Raising a lower bound a few operators at a time: one Be–Se σ and one π bond and one empty orbital of BeSe at 2.20 Å

BeSe, with its nuclei 2.20 Å apart along z. We keep 4 electrons in 5 delocalized RHF/def2-SVP orbitals, named by their main parts, and freeze the other 34. Filled in the mean field: 1 = σ(Be–Se), 2 = π(Be–Se). Empty: 3 = sp(Be) + σ*(Be–Se), 4 = π*(Be–Se), 5 = sp(Be) − σ*(Be–Se).

Let a_p and b_p remove an up and a down electron from orbital p, and E_pq = a_p†a_q + b_p†b_q. Then H = Σ h_pq E_pq + ½ Σ (pq|rs) (E_pq E_rs − δ_qr E_ps) is defined by these rounded integrals, with h_pq = h_qp and (pq|rs) = (qp|rs) = (rs|pq). Any others are set to zero. That can drop small repulsion integrals, apart from their mean field, which we add to h. With that and the rounding, this H is only a model of the active space. Energies are in millihartree.
h11 = −1529, h22 = −1288, h33 = −1027, h44 = −975, h55 = −975, h13 = 162, h15 = −49, h24 = 67, h35 = 102
(11|11) = 418, (11|22) = 321, (11|33) = 291, (11|44) = 314, (11|55) = 370, (22|22) = 374, (22|33) = 223, (22|44) = 251, (22|55) = 306, (33|33) = 351, (33|44) = 308, (33|55) = 288, (44|44) = 339, (44|55) = 299, (55|55) = 352
(12|12) = 30, (13|13) = 51, (14|14) = 32, (15|15) = 62, (23|23) = 7, (24|24) = 46, (25|25) = 14, (34|34) = 35, (35|35) = 43, (45|45) = 21
(11|13) = −51, (11|15) = −15, (11|24) = 3, (11|35) = −20, (22|13) = −59, (22|15) = 35, (22|24) = −58, (22|35) = −46, (33|13) = 33, (33|15) = −16, (33|24) = 31, (33|35) = 44, (44|13) = 19, (44|15) = −40, (44|24) = 36, (44|35) = 17, (55|13) = −36, (55|15) = −7, (55|24) = −3, (55|35) = −15
(12|14) = 16, (12|23) = −6, (12|25) = 6, (12|34) = 14, (12|45) = −19, (13|15) = −24, (13|24) = 30, (13|35) = 37, (14|23) = 7, (14|25) = −11, (14|34) = 25, (14|45) = −18, (15|24) = −38, (15|35) = −25, (23|25) = −6, (23|34) = 7, (23|45) = 2, (24|35) = 28, (25|34) = −2, (25|45) = 2, (34|45) = −9

E₀ is the lowest energy of this finite-basis H for 4 electrons with total spin 0. ⟨H⟩ is linear in the moments γ_pq = ⟨E_pq⟩ and Γ(pq|rs) = ⟨E_pq E_rs⟩ − δ_qr γ_ps, the spin-free one- and two-electron reduced density matrices (RDMs). As H is real, we can take the state to be real, with γ_pq = γ_qp and Γ(pq|rs) = Γ(rs|pq) = Γ(qp|sr). Minimizing ⟨H⟩ over all values of the moments that meet a chosen set of necessary conditions is a semidefinite program, and gives a lower bound (the variational 2-RDM method, or bootstrap).

Our operators are the excitations E_pq, the triplet excitations M_pq = √6 b_p†a_q, the singlet pairs S_pq = b_q a_p + b_p a_q, the triplet pairs T_pq = √6 a_q a_p, the hole pairs S† and T†, and c_p = √2 a_p and c†. The square roots only clear fractions. Averaging a state over all directions of its spin leaves γ and Γ unchanged, so we always do so, for trial states too. Then γ and Γ determine the averages of our operators' products. Normal ordering gives
⟨E_pq†E_rs⟩ = δ_pr γ_qs + Γ(qp|rs)
⟨M_pq†M_rs⟩ = 3δ_pr γ_qs − Γ(qp|rs) − 2Γ(qs|rp)
⟨S_pq†S_rs⟩ = Γ(pr|qs) + Γ(ps|qr)
For holes, add 2δ_pq w_rs + 2δ_rs w_pq − δ_ps w_rq − δ_rq w_ps to each Γ(pq|rs), where w = δ − γ.

The N-representability conditions that we impose are:
- Sum rules, two for the number of electrons and one for the total spin: Σ γ_pp = 4, Σ_r Γ(pq|rr) = 3γ_pq and Σ_r Γ(pr|rq) = 0.
- Box bounds: 0 ≤ γ_pp ≤ 2, 0 ≤ Γ(pp|qq) ≤ 4, and any other γ is within ±1 and Γ within ±2.
- ⟨A†A⟩ ≥ 0 for each single operator A above.
- The square O†O has ⟨O†O⟩ ≥ 0 for every real combination O of the operators in a chosen basis, so that their moment matrix ⟨A†B⟩ is positive semidefinite. It has a block for each type of operator, and the constant 1 counts as type E. Complete blocks give the P (S, T), Q (S†, T†) and G (E, M) conditions.

This H is small enough to diagonalize, so we do that first. To make a trial state, we take the main kets of the exact lowest state, and optimize and round their amplitudes. This trial state, which we don't normalize, gives an upper bound. In its kets, pq creates the singlet pair a_p†b_q† + a_q†b_p†, and pp creates a_p†b_p†.
ψ = 100|11 22⟩ − 11|11 44⟩ + 10|11 24⟩ − 8|22 33⟩ − 5|22 55⟩ − 4|13 24⟩ − 4|22 44⟩ + 3|12 34⟩ − 3|12 45⟩ + 3|15 24⟩ + 3|22 35⟩ − 2|11 33⟩ + 2|11 35⟩ − 2|11 55⟩ + 2|13 44⟩ + 2|15 22⟩ − |15 44⟩ − |35 44⟩ + |44 55⟩
Its energy is U ≈ −3647.206, and its correlation energy, counted from its first ket, is 29. The orbitals hold 1.95, 1.93, 0.03, 0.07 and 0.02 electrons. By the gap we mean U minus the lower bound, and by a gain or loss a rise or fall of the lower bound. We also solve with complete blocks beforehand, and use that bound and E₀ to judge our progress and decide when to stop.

We start from 25 operators, and add 17 by a quick search that, after each solve, takes the candidate with the highest estimated gain per operator. That gives this basis:
Complete blocks: S, T
Block E: E11, E13, E15, E22, E24, E31, E33, E42, E51
Block M: M11, M24, M35
Block S†: S11†, S13†, S22†, S33†, S35†
The bound is then −3667.05.

At each step we look for single operators or small groups that would rule out the current minimizer, and shortlist them, mainly by cheap estimates that use ψ. We try each candidate by solving again, and keep the one that raises the bound most per operator. Those that we show or work through are picked afterwards: the winner, and a sample that favours large gains and violations. Choices are made before rounding, and ties or very near ties are broken arbitrarily. Gains, losses and computed bounds follow from the rounded gaps, so a very small gain or loss shows as zero. Moments, matrix entries, weights and other diagnostics are each rounded from unrounded values, so they can disagree in the last digits, or show as zero when small. Numbers are computed in floating point unless they are called proved. Proved bounds are rounded outwards, and the windows between them come from the printed numbers, as do percentages. By the minimizer we mean the optimal moments, taken near their analytic centre if they aren't unique.

The dual solution is a certificate: it writes ⟨H⟩ as the bound plus nonnegative terms, such as weighted squares. A term's slack is its value in ψ, so the slacks add up to the gap and show where the bound, or ψ, falls short. In a tight certificate, an operator's square can therefore have a large weight only if the operator nearly annihilates ψ. A certificate's split into squares isn't unique, so squares that we quote in different places can come from different splits. If a square averages to −v at the minimizer, forcing it up to zero should raise the bound by about kv²/2, where k is its stiffness. A new operator often gains more than that, since it allows other squares too. One extra solve gives the stiffness of every square: 1/k = gᵀ(∇²Φ)⁻¹g, where g is the gradient of that average with respect to the independent moments, and Φ = −μ Σ log det is the interior-point solver's barrier, summed over the blocks and scalar inequalities, at the central path's point with μ = gap/200.

Step 1. The gap is 19.84. We try 24 candidates, and show 8.
Slack in each block or other part of the certificate, leaving out any that rounds to zero: single operators 1.0, E 3.9, M 1.4, S 10.4, S† 1.1, T 2.0.
(a) The minimizer has Γ(13|31) = −0.46 (0.01 in ψ; coefficient 51 in ⟨H⟩, counting every term with this moment). For A = E13, B = E33, C = E53 and D = E31,
⟨A†A⟩ = γ33 + Γ(13|31) = 0.077
⟨A†B⟩ = Γ(13|33) = −0.130, ⟨B†B⟩ = γ33 + Γ(33|33) = 0.62
⟨A†C⟩ = Γ(13|35) = −0.145, ⟨B†C⟩ = Γ(33|35) = −0.004, ⟨C†C⟩ = γ33 + Γ(35|53) = 0.51
⟨A†D⟩ = Γ(13|13) = −0.136, ⟨B†D⟩ = γ13 + Γ(13|33) = −0.23, ⟨C†D⟩ = Γ(13|53) = 0.00, ⟨D†D⟩ = γ11 + Γ(13|31) = 1.46
So O = A + 0.3B + 0.3C + 0.1D has ⟨O†O⟩ = −0.013, against 0.032 in ψ.
Adding E53 would give the enlarged matrix the lowest eigenvalue −0.040, whose eigenvector's square has stiffness 940, which suggests a gain of 0.75. It gains 2.27.
(b) The minimizer has Γ(11|11) = 1.87 (1.93 in ψ) and Γ(15|15) = −0.18 (−0.10 in ψ; coefficient 62 in ⟨H⟩). For A = S11†, B = S33† and C = S55†,
⟨A†A⟩ = 4 − 4γ11 + 2Γ(11|11) = 0.052
⟨A†B⟩ = 2Γ(13|13) = −0.27, ⟨B†B⟩ = 4 − 4γ33 + 2Γ(33|33) = 2.02
⟨A†C⟩ = 2Γ(15|15) = −0.37, ⟨B†C⟩ = 2Γ(35|35) = −0.04, ⟨C†C⟩ = 4 − 4γ55 + 2Γ(55|55) = 3.86
So O = A + 0.1B + 0.1C has ⟨O†O⟩ = −0.018, against 0.028 in ψ.
Adding S55† would give eigenvalue −0.042 and stiffness 1800, so we expect 1.6. It gains 1.46.
Gains from other candidates: E12 and E14 → 0.77; E44 → 1.73; M13 and M22 → 0.95; M15 → 0.09; M55 → 0.75; S24† → 0.96.
We keep E53, which moves an electron from sp(Be) + σ*(Be–Se) to sp(Be) − σ*(Be–Se). Since E53 takes an electron from the nearly empty sp(Be) + σ*(Be–Se), it nearly annihilates ψ, and its square averages to only 0.032 there. The new certificate has E53 in the square of E15 − 0.96 E13 − 0.51 E33 − 0.19 E53 + …, with weight 62, and its cross terms with E53 supply 22 of the coefficient 74 of Γ(13|35) in ⟨H⟩.

Step 2. The gap is 17.57. We try 23 candidates, and show 8.
The minimizer has γ11 = 1.920 (1.951 in ψ) and Γ(13|51) = −0.027 (−0.006 in ψ; coefficient −48 in ⟨H⟩). For A = M55, B = M11 and C = M35,
⟨A†A⟩ = 3γ55 − 3Γ(55|55) = 0.050
⟨A†B⟩ = −Γ(11|55) − 2Γ(15|51) = −0.065, ⟨B†B⟩ = 3γ11 − 3Γ(11|11) = 0.135
⟨A†C⟩ = −3Γ(35|55) = 0.011, ⟨B†C⟩ = −Γ(11|35) − 2Γ(13|51) = 0.095, ⟨C†C⟩ = 3γ55 − 2Γ(33|55) − Γ(35|53) = 0.101
So O = A + 0.9B − 0.8C has ⟨O†O⟩ = −0.047, against 0.038 in ψ.
Adding M55 would give eigenvalue −0.024 and stiffness 910, so we expect 0.26. It gains 0.37.
Other candidates:
add | lowest eigenvector of the enlarged matrix | eigenvalue −v | eigenvector's square in ψ | k | kv²/2 | gain
1 | 0.5 E13 − 0.4 E15 − 0.3 E22 + 0.6 + … | −0.015 | 0.013 | 11000 | 1.2 | 2.21
E44 | 0.6 E13 − 0.5 E15 + 0.4 E44 + 0.2 E33 + … | −0.032 | 0.022 | 1300 | 0.67 | 2.37
M12, M25 | 0.7 M25 − 0.7 M12 | −0.27 | 0.059 | 25 | 0.91 | 0.61
M22 | 0.8 M24 − 0.5 M11 + 0.3 M22 + 0.2 M35 | −0.064 | 0.052 | 180 | 0.37 | 0.71
M53 | 0.7 M11 − 0.5 M24 − 0.5 M35 − 0.06 M53 | −0.0037 | 0.049 | 4700 | 0.03 | 0.08
S24† | 0.8 S11† + 0.5 S24† − 0.2 S22† + 0.07 S33† + … | −0.28 | 0.033 | 22 | 0.86 | 0.90
S55† | 0.9 S11† − 0.3 S13† + 0.2 S22† + 0.1 S55† + … | −0.036 | 0.030 | 2100 | 1.4 | 1.08
We keep E44, which counts the electrons in π*(Be–Se). The new certificate has E44 in the square of E15 − 0.98 E13 − 0.58 E24 − 0.28 E44 + …, with weight 63.

Step 3. The gap is 15.20. We try 22 candidates, and show 7.
(a) The minimizer has Γ(11|11) = 1.88 (1.93 in ψ) and Γ(15|15) = −0.17 (−0.10 in ψ; coefficient 62 in ⟨H⟩). For A = S11†, B = S33†, C = S35† and D = S55†,
⟨A†A⟩ = 4 − 4γ11 + 2Γ(11|11) = 0.051
⟨A†B⟩ = 2Γ(13|13) = −0.283, ⟨B†B⟩ = 4 − 4γ33 + 2Γ(33|33) = 2.41
⟨A†C⟩ = 2Γ(13|15) = 0.121, ⟨B†C⟩ = −2γ35 + 2Γ(33|35) = 0.05, ⟨C†C⟩ = 2 − γ33 − γ55 + Γ(33|55) + Γ(35|53) = 1.53
⟨A†D⟩ = 2Γ(15|15) = −0.341, ⟨B†D⟩ = 2Γ(35|35) = −0.01, ⟨C†D⟩ = −2γ35 + 2Γ(35|55) = 0.07, ⟨D†D⟩ = 4 − 4γ55 + 2Γ(55|55) = 3.90
So O = A + 0.1B − 0.1C + 0.1D has ⟨O†O⟩ = −0.022, against 0.023 in ψ.
Adding S55† would give eigenvalue −0.033 and stiffness 2300, so we expect 1.3. It gains 0.93.
(b) The minimizer has Γ(12|14) = −0.22 (0.01 in ψ; coefficient 32 in ⟨H⟩), γ11 = 1.925, γ22 = 1.52, γ44 = 0.08, Γ(11|11) = 1.88, Γ(22|44) = 0.05 and Γ(24|42) = 0.04. For O = S11† + 0.6 S24†,
⟨O†O⟩ = [4 − 4γ11 + 2Γ(11|11)] + 0.36[2 − γ22 − γ44 + Γ(22|44) + Γ(24|42)] + 2.4Γ(12|14) = 0.06 + 0.18 − 0.53 = −0.29, against 0.093 in ψ.
Adding S24† would give eigenvalue −0.26 and stiffness 31, so we expect 1.0. It gains 1.08.
(c) The minimizer has Γ(12|52) = −0.117 (0.00 in ψ; coefficient 12 in ⟨H⟩), Γ(12|21) = −1.46 (−1.87 in ψ; coefficient 30 in ⟨H⟩), γ55 = 0.04, Γ(11|22) = 2.96, Γ(22|55) = 0.03 and Γ(25|52) = −0.02. For O = M12 − M25,
⟨O†O⟩ = [3γ22 − 2Γ(11|22) − Γ(12|21)] + [3γ55 − 2Γ(22|55) − Γ(25|52)] + 6Γ(12|52) = 0.10 + 0.08 − 0.70 = −0.52, against 0.12 in ψ.
Adding M12 and M25 would give eigenvalue −0.26 and stiffness 31, so we expect 1.0. They gain 0.64, though neither helps alone.
Gains from other candidates: E12, E14 and E25 → 1.40; E12 and E25 → 0.61; M42 → 0.38; M55 → 0.48.
We keep S24†, which puts a singlet pair into π(Be–Se) and π*(Be–Se). Since S24† puts an electron into the nearly full π(Be–Se), it nearly annihilates ψ, and its square averages to only 0.078 there. The new certificate has S24† in the square of S11† + 0.38 S24† + 0.32 S13† − 0.14 S22† + …, with weight 7.3, and its cross terms with S24† supply 11 of the coefficient 32 of Γ(12|14) in ⟨H⟩.

Step 4. The gap is 14.12. We try 22 candidates, and show 10.
(a) The minimizer has Γ(11|33) = 1.01 (0.02 in ψ). For A = M13 and B = M33,
⟨A†A⟩ = 3γ33 − 2Γ(11|33) − Γ(13|31) = 0
⟨A†B⟩ = −3Γ(13|33) = 0.43, ⟨B†B⟩ = 3γ33 − 3Γ(33|33) = 1.31
So O = A − 0.3B has ⟨O†O⟩ = −0.14, against 0.051 in ψ.
Adding M13 and M33 would give eigenvalue −0.21 and stiffness 52, so we expect 1.1. They gain 1.88, and separately they gain 0.09 and 0.64.
(b) The minimizer has Γ(11|11) = 1.88 (1.93 in ψ) and Γ(12|14) = −0.07 (0.01 in ψ; coefficient 32 in ⟨H⟩). For A = S11†, B = S24†, C = S33† and D = S55†,
⟨A†A⟩ = 4 − 4γ11 + 2Γ(11|11) = 0.068
⟨A†B⟩ = 2Γ(12|14) = −0.149, ⟨B†B⟩ = 2 − γ22 − γ44 + Γ(22|44) + Γ(24|42) = 0.56
⟨A†C⟩ = 2Γ(13|13) = −0.219, ⟨B†C⟩ = 2Γ(23|43) = 0.08, ⟨C†C⟩ = 4 − 4γ33 + 2Γ(33|33) = 2.08
⟨A†D⟩ = 2Γ(15|15) = −0.356, ⟨B†D⟩ = 2Γ(25|45) = −0.02, ⟨C†D⟩ = 2Γ(35|35) = −0.02, ⟨D†D⟩ = 4 − 4γ55 + 2Γ(55|55) = 3.90
So O = A + 0.2B + 0.1C + 0.1D has ⟨O†O⟩ = −0.022, against 0.036 in ψ.
Adding S55† would give eigenvalue −0.038 and stiffness 2000, so we expect 1.4. It gains 1.12.
(c) The minimizer has Γ(11|33) = 1.007 (0.02 in ψ), γ22 = 1.44, γ33 = 0.525, Γ(12|23) = 0.23, Γ(13|22) = −0.06, Γ(13|31) = −0.44 and Γ(22|22) = 1.04. For O = M13 + 0.3 M22,
⟨O†O⟩ = [3γ33 − 2Γ(11|33) − Γ(13|31)] + 0.09[3γ22 − 3Γ(22|22)] − 0.6[2Γ(12|23) + Γ(13|22)] = 0.001 + 0.108 − 0.240 = −0.131, against 0.048 in ψ.
Adding M13 and M22 would give eigenvalue −0.23 and stiffness 34, so we expect 0.90. They gain 1.78, and separately they gain 0.09 and 0.76.
Gains from other candidates: E12, E14 and E25 → 1.14; E35 → 0.52; M33 → 0.64; M42 → 0.19; M44 → 0.10; S15† → 0.42; S15†, S44† and S55† → 2.23.
We keep S55†, which puts a singlet pair into sp(Be) − σ*(Be–Se).

Step 5. The gap is 13.00. We try 22 candidates, and show 6.
Slack by part: single operators 0.7, E 2.2, M 1.4, S 6.3, S† 1.1, T 1.3.
add | eigenvector | −v | in ψ | k | kv²/2 | gain
E12, E14, E25 | 0.7 E25 + 0.6 E12 + 0.4 E14 | −0.085 | 0.022 | 180 | 0.65 | 1.00
M13, M22 | 0.8 M13 + 0.5 M24 + 0.4 M22 − 0.1 M11 + … | −0.23 | 0.060 | 32 | 0.85 | 1.60
M13, M33 | 0.8 M13 + 0.4 M24 − 0.3 M33 − 0.2 M11 + … | −0.20 | 0.073 | 51 | 1.0 | 1.71
M15 | 0.7 M11 + 0.5 M15 − 0.5 M35 − 0.2 M24 | −0.011 | 0.043 | 390 | 0.02 | 0.06
M22 | 0.8 M24 − 0.5 M11 + 0.3 M22 + 0.2 M35 | −0.057 | 0.052 | 210 | 0.34 | 0.63
M55 | 0.7 M11 + 0.5 M55 − 0.5 M35 − 0.2 M24 | −0.025 | 0.023 | 1300 | 0.41 | 0.59
We keep M13 and M33. The operator M33 + 1.3 M35 takes an electron from the combination of orbitals φ3 + 1.3φ5 (where φ_p is orbital p), which holds only 0.003 electrons. So its square averages to only 0.012 in ψ, against 0.051 for M33 alone. The new certificate has M33 in the square of M13 + 0.37 M24 − 0.33 M11 − 0.33 M33 − 0.14 M35, with weight 10, and its cross terms with M33 supply 20 of the coefficient 66 of Γ(13|33) in ⟨H⟩.

Step 6. The gap is 11.29. We try 22 candidates, and show 7.
(a) The minimizer has γ22 = 1.53 (1.93 in ψ) and Γ(12|52) = −0.10 (0.00 in ψ; coefficient 12 in ⟨H⟩). For A = E25, B = E12 and C = E14,
⟨A†A⟩ = γ55 + Γ(25|52) = 0.01
⟨A†B⟩ = Γ(12|52) = −0.10, ⟨B†B⟩ = γ22 + Γ(12|21) = 0.06
⟨A†C⟩ = Γ(14|52) = −0.01, ⟨B†C⟩ = γ24 + Γ(12|41) = −0.04, ⟨C†C⟩ = γ44 + Γ(14|41) = 0
So O = A + 0.8B + 0.5C has ⟨O†O⟩ = −0.15, against 0.038 in ψ.
Adding E12, E14 and E25 would give eigenvalue −0.080 and stiffness 260, so we expect 0.83. They gain 1.16, though none of them helps alone.
(b) The minimizer has Γ(22|22) = 1.16 (1.89 in ψ). For A = S11†, B = S22†, C = S44† and D = S55†,
⟨A†A⟩ = 4 − 4γ11 + 2Γ(11|11) = 0.0863
⟨A†B⟩ = 2Γ(12|12) = −0.0520, ⟨B†B⟩ = 4 − 4γ22 + 2Γ(22|22) = 0.196
⟨A†C⟩ = 2Γ(14|14) = −0.314, ⟨B†C⟩ = 2Γ(24|24) = −0.362, ⟨C†C⟩ = 4 − 4γ44 + 2Γ(44|44) = 3.76
⟨A†D⟩ = 2Γ(15|15) = −0.273, ⟨B†D⟩ = 2Γ(25|25) = −0.107, ⟨C†D⟩ = 2Γ(45|45) = 0.04, ⟨D†D⟩ = 4 − 4γ55 + 2Γ(55|55) = 3.90
So O = A + 0.5B + 0.13C + 0.1D has ⟨O†O⟩ = −0.0071, against 0.056 in ψ.
Adding S44† would give eigenvalue −0.041 and stiffness 640, so we expect 0.54. It gains 0.80.
Gains from other candidates: E12, E25 and E43 → 0.54; M12 and M25 → 0.49; M15 → 0.16; M51 → 0.16; S15† → 0.64.
We keep S44†, which puts a singlet pair into π*(Be–Se). The new certificate has S44† in the square of S11† + 0.28 S22† − 0.23 S13† + 0.07 S44† + …, with weight 30, and its cross terms with S44† supply 7.9 of the coefficient 32 of Γ(14|14) in ⟨H⟩.

Step 7. The gap is 10.49. We try 22 candidates, and show 8.
Terms with most slack, taking at most one from each block: the square of S15 − 0.85 S24 − 0.27 S44 − 0.25 S35 + … with weight 25 has 1.9; the square of E15 − 0.66 E13 − 0.57 E24 − 0.4 E33 + … with weight 95 has 1.6.
(a) The minimizer has Γ(11|24) = 0.02 (0.33 in ψ; coefficient 6 in ⟨H⟩) and γ11 = 1.921 (1.951 in ψ). For A = M11, B = M35, C = M24 and D = M51,
⟨A†A⟩ = 3γ11 − 3Γ(11|11) = 0.0962
⟨A†B⟩ = −Γ(11|35) − 2Γ(13|51) = 0.0768, ⟨B†B⟩ = 3γ55 − 2Γ(33|55) − Γ(35|53) = 0.0826
⟨A†C⟩ = −Γ(11|24) − 2Γ(12|41) = 0.0623, ⟨B†C⟩ = −2Γ(23|54) − Γ(24|53) = 0.0164, ⟨C†C⟩ = 3γ44 − 2Γ(22|44) − Γ(24|42) = 0.124
⟨A†D⟩ = −3Γ(11|15) = −0.401, ⟨B†D⟩ = −3Γ(15|35) = −0.122, ⟨C†D⟩ = −2Γ(14|25) − Γ(15|24) = −0.181, ⟨D†D⟩ = 3γ11 − 2Γ(11|55) − Γ(15|51) = 5.70
So O = A − 0.8B − 0.3C + 0.04D has ⟨O†O⟩ = −0.0030, against 0.072 in ψ.
Adding M51 would give eigenvalue −0.0092 and stiffness 4000, so we expect 0.17. It gains 0.18.
(b) The minimizer has Γ(22|22) = 0.98 (1.89 in ψ). For A = S15†, B = S22† and C = S24†,
⟨A†A⟩ = 2 − γ11 − γ55 + Γ(11|55) + Γ(15|51) = 0.09
⟨A†B⟩ = 2Γ(12|52) = −0.186, ⟨B†B⟩ = 4 − 4γ22 + 2Γ(22|22) = 0.21
⟨A†C⟩ = Γ(12|54) + Γ(14|52) = −0.02, ⟨B†C⟩ = −2γ24 + 2Γ(22|24) = 0.22, ⟨C†C⟩ = 2 − γ22 − γ44 + Γ(22|44) + Γ(24|42) = 0.55
So O = A + 0.9B − 0.3C has ⟨O†O⟩ = −0.13, against 0.069 in ψ.
Adding S15† would give eigenvalue −0.11 and stiffness 120, so we expect 0.73. It gains 0.58.
Gains from other candidates: E12, E14 and E25 → 0.96; E35 → 0.48; M12 and M25 → 0.42; M14 and M23 → 0.18; M53 → 0.11; M55 → 0.55.
We keep S15†, which puts a singlet pair into σ(Be–Se) and sp(Be) − σ*(Be–Se). The new certificate has S15† in the square of S22† − 0.91 S13† + 0.78 S11† + 0.71 S15† + …, with weight 3.4, and its cross terms with S15† supply 10 of the coefficient 12 of Γ(12|52) in ⟨H⟩.

Step 8. The gap is 9.91. We try 22 candidates, and show 6.
add | eigenvector | −v | in ψ | k | kv²/2 | gain
E12, E14, E21 | 0.9 E14 + 0.3 E12 + 0.1 E21 | −0.020 | 0.011 | 3200 | 0.64 | 0.91
E12, E14, E43 | 0.9 E14 + 0.5 E12 + 0.1 E43 | −0.021 | 0.012 | 1600 | 0.35 | 0.57
E35 | 0.6 E35 − 0.5 E15 + 0.4 E13 + 0.3 E33 + … | −0.010 | 0.0087 | 7300 | 0.37 | 0.78
M14, M23 | 0.8 M14 − 0.6 M23 | −0.093 | 0.022 | 46 | 0.20 | 0.19
M55 | 0.6 M11 − 0.6 M35 + 0.5 M55 + 0.3 M13 + … | −0.023 | 0.015 | 1600 | 0.42 | 0.49
S12†, S14†, S23† | 0.9 S12† + 0.4 S14† − 0.2 S23† | −0.031 | 0.022 | 590 | 0.28 | 0.33
We keep E35, which moves an electron from sp(Be) − σ*(Be–Se) to sp(Be) + σ*(Be–Se). The operator E35 + 0.8 E33 takes an electron from the combination of orbitals φ5 + 0.8φ3, which holds only 0.003 electrons. So its square averages to only 0.0070 in ψ, against 0.022 for E35 alone. The new certificate has E35 in the square of E15 − 0.94 E13 − 0.61 E24 − 0.55 E33 − 0.52 E35 + …, with weight 64, and its cross terms with E35 supply 36 of the coefficient 204 of γ35 in ⟨H⟩.

Step 9. The gap is 9.13. We try 22 candidates, and show 7.
(a) The minimizer has γ24 = 0.036 (0.16 in ψ; coefficient 134 in ⟨H⟩), γ22 = 1.50 (1.93 in ψ), γ11 = 1.92, γ44 = 0.076, Γ(12|12) = −0.02, Γ(12|14) = −0.06, Γ(12|21) = −1.44, Γ(12|41) = −0.071 and Γ(14|41) = −0.076. For O = E14 + 0.4 E12 + 0.1 E21,
⟨O†O⟩ = [γ44 + Γ(14|41)] + 0.16[γ22 + Γ(12|21)] + 0.01[γ11 + Γ(12|21)] + 0.8[γ24 + Γ(12|41)] + 0.2Γ(12|14) + 0.08Γ(12|12) = 0.000 + 0.010 + 0.005 − 0.028 − 0.012 − 0.002 = −0.027, against 0.013 in ψ.
Adding E12, E14 and E21 would give eigenvalue −0.022 and stiffness 3500, so we expect 0.85. They gain 1.21, though none of them helps alone.
(b) The minimizer has Γ(11|24) = 0.07 (0.33 in ψ; coefficient 6 in ⟨H⟩) and Γ(11|33) = 0.86 (0.02 in ψ). For A = M24, B = M11, C = M33 and D = M42,
⟨A†A⟩ = 3γ44 − 2Γ(22|44) − Γ(24|42) = 0.130
⟨A†B⟩ = −Γ(11|24) − 2Γ(12|41) = 0.073, ⟨B†B⟩ = 3γ11 − 3Γ(11|11) = 0.097
⟨A†C⟩ = −2Γ(23|34) − Γ(24|33) = 0.220, ⟨B†C⟩ = −Γ(11|33) − 2Γ(13|31) = −0.065, ⟨C†C⟩ = 3γ33 − 3Γ(33|33) = 1.23
⟨A†D⟩ = −3Γ(24|24) = 0.497, ⟨B†D⟩ = −Γ(11|24) − 2Γ(12|41) = 0.07, ⟨C†D⟩ = −2Γ(23|34) − Γ(24|33) = 0.22, ⟨D†D⟩ = 3γ22 − 2Γ(22|44) − Γ(24|42) = 4.42
So O = A − 0.7B − 0.2C − 0.1D has ⟨O†O⟩ = −0.018, against 0.038 in ψ.
Adding M42 would give eigenvalue −0.025 and stiffness 800, so we expect 0.25. It gains 0.35.
Gains from other candidates: E12 and E14 → 0.58; M14, M21 and M23 → 0.43; M14 and M23 → 0.10; M55 → 0.35; S12†, S14† and S23† → 0.65.
We keep E12, E14 and E21.

Step 10. The gap is 7.92. We try 24 candidates, and show 8.
Slack by part: E 2.6, M 1.0, S 2.7, S† 0.4, T 1.2.
add | eigenvector | −v | in ψ | k | kv²/2 | gain
E34, E41 | 0.8 E14 + 0.5 E12 + 0.4 E34 + 0.2 E21 + … | −0.018 | 0.013 | 2500 | 0.41 | 0.94
E41 | 0.9 E14 + 0.3 E12 + 0.1 E21 + 0.07 E41 | −0.0092 | 0.0067 | 8500 | 0.36 | 0.52
E41, E43 | 0.8 E14 + 0.5 E12 + 0.2 E43 + 0.1 E21 + … | −0.018 | 0.013 | 2600 | 0.42 | 0.94
E43 | 0.8 E14 + 0.5 E12 + 0.2 E43 + 0.1 E21 | −0.0079 | 0.015 | 3200 | 0.10 | 0.28
M14, M21, M23 | 0.7 M14 − 0.7 M23 − 0.2 M21 | −0.14 | 0.018 | 39 | 0.38 | 0.31
M22, M31, M51 | 0.8 M13 + 0.4 M24 + 0.3 M22 + 0.2 M35 + … | −0.059 | 0.012 | 370 | 0.64 | 0.68
M31 | 0.9 M13 − 0.2 M33 + 0.2 M24 − 0.09 M31 + … | −0.034 | 0.025 | 750 | 0.43 | 0.36
S12†, S14†, S23† | 0.9 S12† + 0.4 S14† − 0.2 S23† | −0.045 | 0.022 | 490 | 0.50 | 0.50
We keep E41, which moves an electron from σ(Be–Se) to π*(Be–Se). To see why E14 and E41 go together, note that E14|22 44⟩ = E41|11 22⟩. These kets have amplitudes −4 and 100 in ψ, so they cancel in E14 + 0.04 E41. Its square averages to 0.0016 in ψ, against 0.0047 for E14 alone. The new certificate has E41 in the square of E14 + 0.33 E12 + 0.12 E21 + 0.05 E41, with weight 79, and its cross terms with E41 supply 7.6 of the coefficient 32 of Γ(14|14) in ⟨H⟩.

Step 11. The gap is 7.40. We try 24 candidates, and show 7.
Terms with most slack: the square of E15 − 0.7 E13 − 0.61 E24 − 0.53 E35 + … with weight 88 has 1.6; the square of S24 − 0.55 S15 + 0.47 S44 + 0.29 S55 + … with weight 27 has 0.9.
(a) The minimizer has γ22 = 1.51 (1.93 in ψ) and γ24 = 0.04 (0.16 in ψ; coefficient 134 in ⟨H⟩). For A = E14, B = E12, C = E34 and D = E21,
⟨A†A⟩ = γ44 + Γ(14|41) = 0.014
⟨A†B⟩ = γ24 + Γ(12|41) = −0.016, ⟨B†B⟩ = γ22 + Γ(12|21) = 0.059
⟨A†C⟩ = Γ(14|43) = 0.002, ⟨B†C⟩ = Γ(12|43) = −0.048, ⟨C†C⟩ = γ44 + Γ(34|43) = 0.085
⟨A†D⟩ = Γ(12|14) = −0.049, ⟨B†D⟩ = Γ(12|12) = −0.009, ⟨C†D⟩ = Γ(12|34) = −0.129, ⟨D†D⟩ = γ11 + Γ(12|21) = 0.47
So O = A + 0.8B + 0.8C + 0.3D has ⟨O†O⟩ = −0.031, against 0.050 in ψ.
Adding E34 would give eigenvalue −0.017 and stiffness 1400, so we expect 0.20. It gains 0.42.
(b) The minimizer has Γ(22|33) = 0.43 (0.04 in ψ) and Γ(12|34) = −0.13 (−0.01 in ψ; coefficient 28 in ⟨H⟩). For A = M14, B = M23 and C = M21,
⟨A†A⟩ = 3γ44 − 2Γ(11|44) − Γ(14|41) = 0.07
⟨A†B⟩ = −2Γ(12|34) − Γ(14|32) = 0.24, ⟨B†B⟩ = 3γ33 − 2Γ(22|33) − Γ(23|32) = 0.19
⟨A†C⟩ = −3Γ(12|14) = 0.15, ⟨B†C⟩ = 3γ13 − Γ(12|23) − 2Γ(13|22) = −0.30, ⟨C†C⟩ = 3γ11 − 2Γ(11|22) − Γ(12|21) = 1.41
So O = A − 0.9B − 0.3C has ⟨O†O⟩ = −0.33, against 0.034 in ψ.
Adding M14, M21 and M23 would give eigenvalue −0.17 and stiffness 38, so we expect 0.55. They gain 0.41, though none of them helps alone.
Gains from other candidates: E34 and E43 → 0.70; M14 and M23 → 0.22; M22, M31 and M51 → 0.68; M31 → 0.35; S12†, S14† and S23† → 0.46.
We keep E34, which moves an electron from π*(Be–Se) to sp(Be) + σ*(Be–Se).

In tables, O combines the new operators, and perhaps some already in the basis, so that its square has a negative average at the minimizer.

Steps 12 to 21, showing only what we keep:
step | gap | add | O | ⟨O†O⟩ | in ψ | gain
12 | 6.98 | M31 | M13 − 0.2 M33 − 0.1 M31 | −0.024 | 0.014 | 0.42
13 | 6.56 | E43 | E14 + 0.4 E12 + 0.1 E21 + 0.1 E43 + 0.06 E41 | −0.0045 | 0.0074 | 0.33
14 | 6.23 | E54 | E14 + 0.4 E12 − 0.3 E54 + 0.1 E21 + 0.1 E43 + 0.06 E41 | −0.0036 | 0.0078 | 0.27
15 | 5.96 | M42 | M13 + 0.8 M24 − 0.4 M33 − 0.1 M31 − 0.1 M42 | −0.035 | 0.030 | 0.23
16 | 5.73 | E32 | E12 + 0.6 E34 − 0.5 E54 + 0.1 E21 + 0.1 E43 − 0.09 E32 | −0.0045 | 0.022 | 0.22
17 | 5.51 | M51 | M13 + 0.8 M24 − 0.4 M33 − 0.1 M31 − 0.1 M42 + 0.06 M51 | −0.017 | 0.013 | 0.25
18 | 5.26 | E25 | E14 − 0.9 E25 + 0.2 E21 + 0.07 E41 | −0.012 | 0.0050 | 0.14
19 | 5.12 | M22 | (no short one found with round coefficients and a sizeable violation) | – | – | 0.15
20 | 4.97 | M14, M21, M23 | M14 − M23 − 0.3 M21 | −0.21 | 0.032 | 0.38
21 | 4.59 | E52 | E25 + 0.9 E12 + 0.5 E34 − 0.4 E54 − 0.1 E32 + 0.1 E52 | −0.0082 | 0.013 | 0.14

Step 22. The gap is 4.45. We try 23 candidates, and show 4.
Slack by part: E 1.91, M 0.14, S 0.98, S† 0.26, T 1.16.
Terms with most slack: the square of E15 − 0.65 E24 − 0.62 E13 − 0.44 E35 + … with weight 104 has 1.0; the square of T15 + 0.99 T24 + 0.05 T13 + 0.03 T35 with weight 17 has 0.9; the square of S55 + 0.8 S44 − 0.36 S15 + 0.36 S24 + … with weight 34 has 0.33.
Gains from some candidates: E55 → 0.03; M12, M34 and M54 → 0.18; M15 → 0.04; M25 → 0.01.
A larger group can help where its members can't. So when progress is slow, we may also add many of a block's operators at once, and repeatedly drop those that the certificate needs least. Of the groups along the way that are small enough for one step (never over 14) and keep over 15% of the gain that the pruning starts with, we take the one that gains most per operator. Blocks that are hardly violated or lack fewer than four operators are left out. A dash means that the operators added gain too little to be worth pruning, or that pruning left no such group.
block | lowest eigenvalue if complete | missing operators | gain from all | group left by pruning | its gain | per operator
E | −0.0022 | 4 | 0.09 | – | – | –
M | −0.038 | 13 | 0.83 | M12, M15, M34, M41, M44, M45, M53, M54 | 0.71 | 0.089
S† | −0.0051 | 6 | 0.01 | – | – | –
We keep M12, M15, M34, M41, M44, M45, M53 and M54.

With 34 operators added, the bound is −3650.95 and the gap is 3.74. We stop here, because little is left to gain in this way.

To judge what completing one block would gain, we can add up kv²/2 over the negative eigenvectors that it would have at the last minimizer:
block | lowest eigenvalue | Σ kv²/2 | gain
E | −0.00063 | 0.01 | 0.04
M | −0.015 | 0.05 | 0.12
S† | 0 | 0 | 0.00
T† | 0.022 | 0 | 0.00
Completing every block, which gives all of P, Q and G, would leave a gap of 3.59. Adding the T1 and T2 conditions as well, ⟨O†O + OO†⟩ ≥ 0 for every cubic O, would leave 0.596.

To see which of the first 18 choices still matter, we take each out of the final basis in turn:
operators | gain when added | loss if removed now
E53 | 2.27 | 1.44
E44 | 2.37 | 2.08
S24† | 1.08 | 0.19
S55† | 1.12 | 0.50
M13, M33 | 1.71 | 1.12
S44† | 0.80 | 0.40
S15† | 0.58 | 0.14
E35 | 0.78 | 0.94
E12, E14, E21 | 1.21 | 2.97
E41 | 0.52 | 0.87
E34 | 0.42 | 0.23
M31 | 0.42 | 0.45
E43 | 0.33 | 0.45
E54 | 0.27 | 0.29
M42 | 0.23 | 0.27
E32 | 0.22 | 0.15
M51 | 0.25 | 0.41
E25 | 0.14 | 0.81

Call an orbital full if it holds over 1.5 electrons in ψ, empty if under 0.5, and otherwise half-full. This is what the bound loses when a whole class of operators is taken out of the basis, leaving aside the constant and any linear operators:
block | takes electrons from | puts them into | operators | loss
E | full | full | 4 | 10.16
E | empty | full | 5 | 73.5
E | full | empty | 6 | 54.2
E | empty | empty | 7 | 13.40
M | full | full | 4 | 0.77
M | empty | full | 5 | 2.80
M | full | empty | 4 | 0.84
M | empty | empty | 7 | 0.71
S | full, full | – | 3 | 4.44
S | empty, full | – | 6 | 8.07
S | empty, empty | – | 6 | 18.40
S† | – | full, full | 2 | 2.72
S† | – | empty, full | 3 | 0.43
S† | – | empty, empty | 4 | 1.63
T | full, full | – | 1 | 0.70
T | empty, full | – | 6 | 3.23
T | empty, empty | – | 3 | 1.77

The sum-of-squares certificate for the conditions that we chose, rounded to rational numbers and verified in exact arithmetic, proves E₀ ≥ −3650.95. These are some of its main squares:
weight | operator | slack
196 | E15 − 0.28 E24 − 0.26 E35 − 0.17 E33 + … | 0.65
75 | E13 + 0.63 E24 + 0.39 E33 + 0.32 E35 + … | 0.58
37 | S44 + 0.49 S24 + 0.36 S33 + 0.29 S13 + … | 0.13
24 | T25 − 0.64 T14 − 0.33 T23 + 0.2 T34 + … | 0.15
19 | M15 − 0.64 M33 − 0.57 M22 − 0.54 M35 + … | 0.23
17 | S11† + 0.41 S22† − 0.17 S13† + 0.17 S15† + … | 0.15
The operator E33 + 1.3 E35 takes an electron from the combination of orbitals φ3 + 1.3φ5, which holds only 0.003 electrons. So its square averages to only 0.011 in ψ, against 0.042 for E33 alone.

With the trial state, we have proved −3650.95 ≤ E₀ ≤ −3647.20, a window of 3.75, or 13% of ψ's correlation energy. Our earlier diagonalization gave E₀ ≈ −3647.64, so the lower bound is off by 3.31 and the upper by 0.44.